A particle in a convex heptagon

The vertices are A(2, 0), B(4, 1), C(5, 2), D(4, 4), E(3, 4), F(0, 3) and G(0, 1). Bound the lowest eigenvalue λ of the continuum −∇² with hard walls.

Bounds are rounded outwards (lower ones down, upper ones up), and mean energies are rounded up. Gaps and errors come from the printed bounds.

Each side has a linear function d that vanishes on it, and a point's distance from it is d/|∇d|.

side | function | length | value at (2, 2) | length/distance
AB | d₁ = 2y + 2 − x | √5 | 4 | 5/4
BC | d₂ = y + 3 − x | √2 | 3 | 2/3
CD | d₃ = 12 − 2x − y | √5 | 6 | 5/6
DE | d₄ = 4 − y | 1 | 2 | 1/2
EF | d₅ = x + 9 − 3y | √10 | 5 | 2
FG | d₆ = x | 2 | 2 | 1
GA | d₇ = x + 2y − 2 | √5 | 4 | 5/4

The area is S = 14, the perimeter P = 14.2847, and the last column adds up to Q = 7.5000. As 5d₁ + 4d₅ + d₇ = 44, the inradius is R ≤ 44/(5√5 + 4√10 + √5) ≤ 1.689. With j = 2.4048255… the first zero of J₀, the classical inequalities for convex regions give:

name | inequality | bound
Hersch | λ ≥ (π/2R)² | 0.8649
Makai | λ ≥ (πP/4S)² | 0.6421
Faber–Krahn | λ ≥ πj²/S | 1.297
Pólya–Szegő | λ ≤ j²Q/2S | 1.550
Pólya | λ ≤ (πP/2S)² | 2.569

Next, |∇ψ|² = (1/10)(∂xψ − 3∂yψ)² + (1/10)(3∂xψ + ∂yψ)². The longest chords in these directions are (11/10)×(1, −3) (between A and (9/10, 33/10)) and (11/7)×(3, 1) (between G and (33/7, 18/7)). On a chord t×v, the squared derivative along v costs at least π²/t², so λ ≥ π²(10/121 + 49/1210) ≥ 1.215.

Barta's bound is the infimum of −∇²φ/φ for a positive φ. With φ = d₁^0.6 d₂^0.4 d₃^0.9 d₄^0.2 d₅^0.8 d₆^0.7 d₇^0.6 that ratio is

1.2/d₁² + 0.48/d₂² + 0.45/d₃² + 0.16/d₄² + 1.6/d₅² + 0.21/d₆² + 1.2/d₇² − 1.44/(d₁d₂) + 0.48/(d₁d₄) + 6.72/(d₁d₅) + 0.84/(d₁d₆) − 2.16/(d₁d₇) − 0.72/(d₂d₃) + 0.16/(d₂d₄) + 2.56/(d₂d₅) + 0.56/(d₂d₆) − 0.48/(d₂d₇) − 0.36/(d₃d₄) − 1.44/(d₃d₅) + 2.52/(d₃d₆) + 4.32/(d₃d₇) − 0.96/(d₄d₅) + 0.48/(d₄d₇) − 1.12/(d₅d₆) + 4.8/(d₅d₇) − 0.84/(d₆d₇).

Exact Bernstein coefficients on 15 triangles show it to be at least 1.1. At (2.5, 2), where d = (3.5, 2.5, 5, 2, 5.5, 2.5, 4.5), it is 1.107. This bound is below Faber–Krahn's.

Crouzeix–Raviart elements prove λ₂ ≥ 2.89, so Temple's bound is mean − variance/(2.89 − mean). The trial states are d₁d₂d₃d₄d₅d₆d₇ times a polynomial. The mean energy and variance below belong to the polynomial that is best for Temple, and Rayleigh's upper bound has its own.

degree | terms | mean | variance | Temple | Rayleigh | gap/Rayleigh | time
0 | 1 | 1.547 | 1.359 | 0.535 | 1.547 | 65% | 7 ms
1 | 3 | 1.694 | 1.26 | 0.640 | 1.530 | 58% | 9 ms
2 | 6 | 1.691 | 1.026 | 0.835 | 1.457 | 43% | 10 ms
4 | 15 | 1.7612 | 0.734 | 1.110 | 1.433 | 23% | 20 ms
6 | 28 | 1.794 | 0.620 | 1.228 | 1.426 | 14% | 30 ms
8 | 45 | 1.810 | 0.564 | 1.287 | 1.4226 | 9.5% | 50 ms

Lehmann–Goerisch with 866 quintic finite-element functions gives 1.420108 ≤ λ ≤ 1.420110. Measured from the latter, Temple's error at degree 8 is about 53 times Rayleigh's. At E, with 161.6°, ψ grows as r^1.11, but these polynomials as r².